A strict-correlation bound on the ground state of two electrons hopping on 5 sites of a square lattice

A finite lattice model has two spin-polarized electrons, at most one per site. The sites are A (0,0), B (1,0), C (2,0), D (0,1), E (1,1):

  A B C
  D E

The gate-screened pair energy 120(1/r − 1/√(r² + 9)) is rounded to w = 82, 49, 27, 22 at squared distances r² = 1, 2, 4, 5. With n_i counting the particles on site i, the Hamiltonian is Ĥ = T + W, where W is the total repulsion and T hops with amplitude −t = −5 along the bonds AB, AD, BC, BE, DE. E₀ is its lowest eigenvalue.

Bounds are rounded outwards (lower ones down, upper ones up). Gaps come from the printed numbers.

The pair energies are
   B  C  D  E
A 82 27 82 49
B    82 49 82
C       22 49
D          82

Upper bounds. Without hopping, the best configuration (list of occupied sites) is CD, with repulsion 22, so E₀ ≤ 22. A trial vector from diagonalizing 10 states gives E₀ ≤ 17.366, with ⟨n⟩ = A 0.24, B 0.03, C 0.97, D 0.73, E 0.02 (rounding makes them total 1.99). Gaps are relative to the 4.634 that hopping gains.

Lower bounds. For any potential u, Ĥ = (T + Σ u_i n_i) + (W − Σ u_i n_i). The first part describes free fermions, and is at least the sum of its lowest filled levels, which are rounded down here. The second is classical, and is at least its minimum over the 10 configurations.
1. Take u = 0. The filled levels sum to −10.679 − 3.311 = −13.990. The classical minimum is 22, at CD. So E₀ ≥ 8.010 (gap 202%).
2. Take the mean field of the trial occupations, Σ_{j≠i} w_ij ⟨n_j⟩, rounded and shifted: u = (63, 111, 0, 18, 96). The filled levels sum to −0.227 + 17.130 = 16.903. The classical minimum is 82 − 207 = −125, at BE. So E₀ ≥ −108.097 (gap 2707%).
3. Maximize over u, which is Kohn–Sham theory with the strictly correlated functional, and round: u = (5, 32, 5, 0, 27). The filled levels sum to −4.013 + 3.982 = −0.031. The classical minimum is 27 − 10 = 17, at AC (tied with AE, BD, CD and CE). So E₀ ≥ 16.969 (gap 8.6%).

Before u is rounded, mixtures of the free ground states and of the classical minima share one density, A 0.28, B 0.05, C 0.93, D 0.72, E 0.02 (uncertified). The determinant of the filled levels is itself a trial state, with energy at most 19.8. The gap of 0.397 has two sources: the trial vector lies 0.245 above step 3's sum of levels and 0.152 above its classical minimum. Six of the vector's likeliest configurations are
configuration | repulsion W | Σu | W − Σu above its minimum | probability
CD | 22 | 5 | 0 | 0.712
AC | 27 | 10 | 0 | 0.239
BD | 49 | 32 | 0 | 0.022
CE | 49 | 32 | 0 | 0.021
AB | 82 | 37 | 28 | 0.0025
BC | 82 | 37 | 28 | 0.0024

Changing the hopping, with u optimized anew and each gap relative to that hopping's gain:
t | E₀ ≥, with u = 0 | E₀ ≥, best u | E₀ ≤ | gap
2 | 16.4 | 20.9867 | 21.0209 | 3.5%
5 | 8.0 | 16.969 | 17.366 | 8.6%
15 | −20.0 | −4.57 | −1.82 | 12%
50 | −117.9 | −98.47 | −92.24 | 5.5%
200 | −537.6 | −516.64 | −508.99 | 1.4%